Model of an ion on sidebands of two modes: fifth level of a sector

A doublet (σz = ±1, σ₊ = σ₋† = |↑⟩⟨↓|) couples to untruncated oscillators a and b. In units of a's quantum,
H = a†a + 1.25b†b + 1.5σz + 0.1(a²σ₊ + a†²σ₋) + 1.5(b†σ₊ + bσ₋).
Enclose the fifth-lowest eigenvalue E among the states that H connects to |1,0,↓⟩ (one quantum in a, none in b).

Bounds are rounded outwards (lower ones down, upper ones up). Gaps come from the printed numbers.

a²σ₊ annihilates |1,0,↓⟩, and b†σ₊ and a†²σ₋ alternately generate |1,0,↓⟩, |1,1,↑⟩, |3,1,↓⟩, |3,2,↑⟩, |5,2,↓⟩, …. In this chain d(n) = ⟨n|H|n⟩ and β(n) = ⟨n−1|H|n⟩², counting sites from 0.
|2j+1,j,↓⟩: d(2j) = (2j+1) + 1.25j − 1.5 = 3.25j − 0.5, β(2j) = 0.01(2j+1)(2j).
|2j+1,j+1,↑⟩: d(2j+1) = (2j+1) + 1.25(j+1) + 1.5 = 3.25j + 3.75, β(2j+1) = 2.25(j+1).
Thus d = −0.5, 3.75, 2.75, 7, 6, 10.25, 9.25, 13.5, … and β = 0, 2.25, 0.06, 4.5, 0.2, 6.75, 0.42, 9, ….

For any weight q > 0, a link can lower the energy by at most qψ(n)² + (β/q)ψ(n−1)², by a completed square. So H ≥ diag R, with R(n) = d(n) − q(n) − β(n+1)/q(n+1) and q(0) = 0. For the tail, q(2j) = 0.32(2j+1) and q(2j+1) = 1.25(j+1) give, for n ≥ 1,
R(2j) = 3.25j − 0.5 − 0.32(2j+1) − 1.8 = 2.61j − 2.62,
R(2j+1) = 3.25j + 3.75 − 1.25(j+1) − 0.03125(2j+2) = 1.9375j + 2.4375.
Beyond site 10, R(n) ≥ R(11) = 12.125 ≥ x = 7.598, so there the pivots of H − x, eliminated inwards by p(n) = d(n) − x − β(n+1)/p(n+1), are at least q(n). From q(11) = 7.5, rounding down:
p(10): 8.152 − 13.5/7.5 → 6.352
p(9): 9.152 − 1.1/6.352 → 8.978
p(8): 4.902 − 11.25/8.978 → 3.648
p(7): 5.902 − 0.72/3.648 → 5.704
p(6): 1.652 − 9/5.704 → 0.074
p(5): 2.652 − 0.42/0.074 → −3.024
p(4): −1.598 + 6.75/3.024 → 0.634
p(3): −0.598 − 0.2/0.634 → −0.914
p(2): −4.848 + 4.5/0.914 → 0.075
p(1): −3.848 − 0.06/0.075 → −4.648
p(0): −8.098 + 2.25/4.648 → −7.614
With four negative pivots, Sylvester's law of inertia allows at most four levels below x, so E ≥ 7.598.

Cutting the chain after site 10 can only raise each level (Ritz). At x = 7.6, rounding up:
p(10): 8.15 → 8.15
p(9): 9.15 − 1.1/8.15 → 9.016
p(8): 4.9 − 11.25/9.016 → 3.653
p(7): 5.9 − 0.72/3.653 → 5.703
p(6): 1.65 − 9/5.703 → 0.072
p(5): 2.65 − 0.42/0.072 → −3.183
p(4): −1.6 + 6.75/3.183 → 0.521
p(3): −0.6 − 0.2/0.521 → −0.983
p(2): −4.85 + 4.5/0.983 → −0.272
p(1): −3.85 + 0.06/0.272 → −3.629
p(0): −8.1 + 2.25/3.629 → −7.479
Five are negative, so E < 7.6.

Likewise, with more digits and enough sites to converge, for levels 1 to 6:
level | uncoupled | lower | upper
1 | −0.5 | −0.9779 | −0.9778
2 | 2.75 | 1.8457 | 1.8458
3 | 3.75 | 4.2423 | 4.2424
4 | 6 | 4.7118 | 4.7119
5 | 7 | 7.5987 | 7.5988
6 | 9.25 | 7.9242 | 7.9243
Levels 5 and 6 stay at least 0.325 apart.

Levels 4 to 6 have the mean spacing D ≈ 1.61. Each row is a separate certificate, whose pivots keep more digits than the worked ones.
last site kept | lower (pivots) | upper (chain cut there) | gap/D | time
4 | 5.21 (tail) | 7.97 | 1.7 | 4 ms
5 | 5.21 (tail) | 7.92 | 1.7 | 3 ms
7 | 7.587 | 7.639 | 0.032 | 4 ms
8 | 7.591 | 7.609 | 0.011 | 4 ms
10 | 7.598708 | 7.598767 | 3.7e-5 | 4 ms
12 | 7.598734577 | 7.598734656 | 4.9e-8 | 5 ms
(tail): set by the least R further out.

The uncertified eigenvector's largest weights are 73.4% on |7,3,↓⟩, 20.3% on |7,4,↑⟩ and 2.4% on |3,2,↑⟩, with ⟨a†a⟩ ≈ 6.87, ⟨b†b⟩ ≈ 3.17 and ⟨σz⟩ ≈ −0.525.